Cutting 1,10-phenanthroline into fragments: lower bounds in the Hubbard model

The molecule is C₁₂H₈N₂, with the SMILES c1cnc2c(c1)ccc1cccnc12. Its 14 heavy atoms, numbered in that order, have one π orbital each, and the 16 bonds are 1–2–3–4–5–6, 7–8–…–14, 1–6, 4–14, 5–7 and 9–14. The Hamiltonian is H = −t Σ hᵢⱼ + Σ εᵢnᵢ + U Σ nᵢ↑nᵢ↓, where hᵢⱼ = Σσ (c†ᵢσ cⱼσ + h.c.) hops along a bond. Here t = 1 and U = 2, so energies are in units of t. The site energy εᵢ is −0.5 on nitrogens 3 and 13, and 0 elsewhere.

We bound E₀, the lowest energy of this finite lattice model with 14 π electrons, using interacting pieces of at most six atoms.

Bounds are rounded outwards (lower ones down, upper ones up), unless marked “about”. Gaps and percentages come from the printed numbers.

From above, the best determinant found gives −13.515 and a matrix-product state of bond dimension 200 gives E₀ ≤ −14.410, with a hopping energy of −18.5. For a lower bound, put xᵢ = nᵢ − 1 and qᵢ = xᵢ²/2. Since Σxᵢ = 0, the on-site terms equal 2Σqᵢ − 0.5x₃ − 0.5x₁₃ − 1, and any multiple μΣxᵢ can be subtracted. If H is cut into pieces, E₀ is at least the sum of their lowest eigenvalues, each taken over all electron numbers N and spins S (Anderson's bound).

Start with the bonds. Each term is shared equally among those of the 16 pieces that contain it. Here μ = −0.6, which leaves a constant of −1. Like pieces share a row.

piece | how many | N, S | energy ≥
−h₁₂ + q₁ + q₂ + 0.3(x₁ + x₂) | 5 | 2, 0 | −1.562
−h₂₃ + q₂ + q₃ + 0.3x₂ + 0.05x₃ | 2 | 2, 0 | −1.571
−h₃₄ + q₃ + (2/3)q₄ + 0.05x₃ + 0.2x₄ | 2 | 2, 0 | −1.630
−h₄₅ + (2/3)(q₄ + q₅) + 0.2(x₄ + x₅) | 3 | 2, 0 | −1.695
−h₅₆ + (2/3)q₅ + q₆ + 0.2x₅ + 0.3x₆ | 4 | 2, 0 | −1.628

So E₀ ≥ −1 − 5×1.562 − 2×1.571 − 2×1.630 − 3×1.695 − 4×1.628 = −26.809. The pieces' ground states disagree: ⟨q₆⟩ is 0.189 in {1, 6} but 0.199 in {5, 6} (the symmetry-averaged trial state has 0.180). Moving a little of a term to the piece where it contributes the higher energy raises the sum.

The next table tunes the shares, then adds a free-electron piece that spans the whole graph (its minimum is −Σ|one-electron levels|), and then lets overlapping pieces trade terms Sᵢ·Sⱼ, xᵢxⱼ and longer hops that cancel in the sum. Each entry has its own tuned μ.

pieces | how many | atoms in each | equal | tuned | free piece | trades | gap/hopping energy | seconds
bonds | 16 | 2 | −26.81 | −26.76 | −18.71 | −18.71 | 23% | 2.2
stars (an atom and its neighbours) | 14 | 3–4 | −17.27 | −16.17 | −16.10 | −16.07 | 9.0% | 2.7
connected triples | 22 | 3 | −18.68 | −17.76 | −16.59 | −16.55 | 12% | 4.8
hexagons | 3 | 6 | −16.63 | −16.59 | −15.69 | −15.54 | 6.1% | 5.8
connected sets of four | 35 | 4 | −18.97 | −15.99 | −15.91 | −15.24 | 4.5% | 18
bonds with all their neighbours | 16 | 4–6 | −17.40 | −15.91 | −15.83 | −14.95 | 2.9% | 25

For the bonds with all their neighbours, the three steps remove 50%, 3% and 29% of the equal shares' gap. The connected sets of four end above the hexagons, although the latter have up to six atoms. Without the free piece, the tuned bonds do worse than simply dropping U, which gives about −20.55.

Here is a whole certificate on the hexagons, with the shares from the column “trades” rounded. Here μ = −0.1, which leaves a constant of −1. Copies are images under the twofold symmetry of H. A piece's slack is its mean in the symmetry-averaged trial state less its bound.

piece | copies | N, S | energy ≥ | slack
−(h₁₂ + h₁₆) − 0.1h₁₄ − 0.9h₂₃ − 0.2(h₂₅ + h₄₅) − 0.6(h₃₄ + h₅₆) + 2(q₁ + q₂ + q₃ + q₆) + 1.5q₄ + 1.2q₅ + 0.1(x₁ + x₂ + x₆) − 0.4x₃ − 0.1x₄ + 0.2x₄x₅ | 2 | 6, 0 | −3.441 | 0.257
−0.2(h₄₅ + h₄,₁₄ + h₅₉ + h₉,₁₄) − 0.6(h₅₇ + h₈₉) − h₇₈ + 0.5(q₄ + q₁₄) + 0.8(q₅ + q₉) + 2(q₇ + q₈) + 0.2(x₄ + x₁₄) + 0.1(x₅ + x₇ + x₈ + x₉) − 0.2(x₄x₅ + x₉x₁₄) | 1 | 6, 0 | −2.221 | 0.325
0.1(h₁₄ + h₁₁,₁₄) − 0.1(h₂₃ + h₁₂,₁₃) + 0.2(h₂₅ + h₅₉ + h₉,₁₂) − 0.4(h₃₄ + h₅₆ + h₅₇ + h₈₉ + h₉,₁₀ + h₁₃,₁₄) − 0.6(h₄₅ + h₉,₁₄) − 0.8h₄,₁₄ | 1 | free | −5.492 | 0.346

So E₀ ≥ −1 − 2×3.441 − 2.221 − 5.492 = −15.595. The slacks of all copies add up to 1.185, which is this certificate's gap, and 43% of that lies in the piece on {1, 2, 3, 4, 5, 6} and its image. The best entry in the table of all the cuts gives −14.95 ≤ E₀ ≤ −14.410.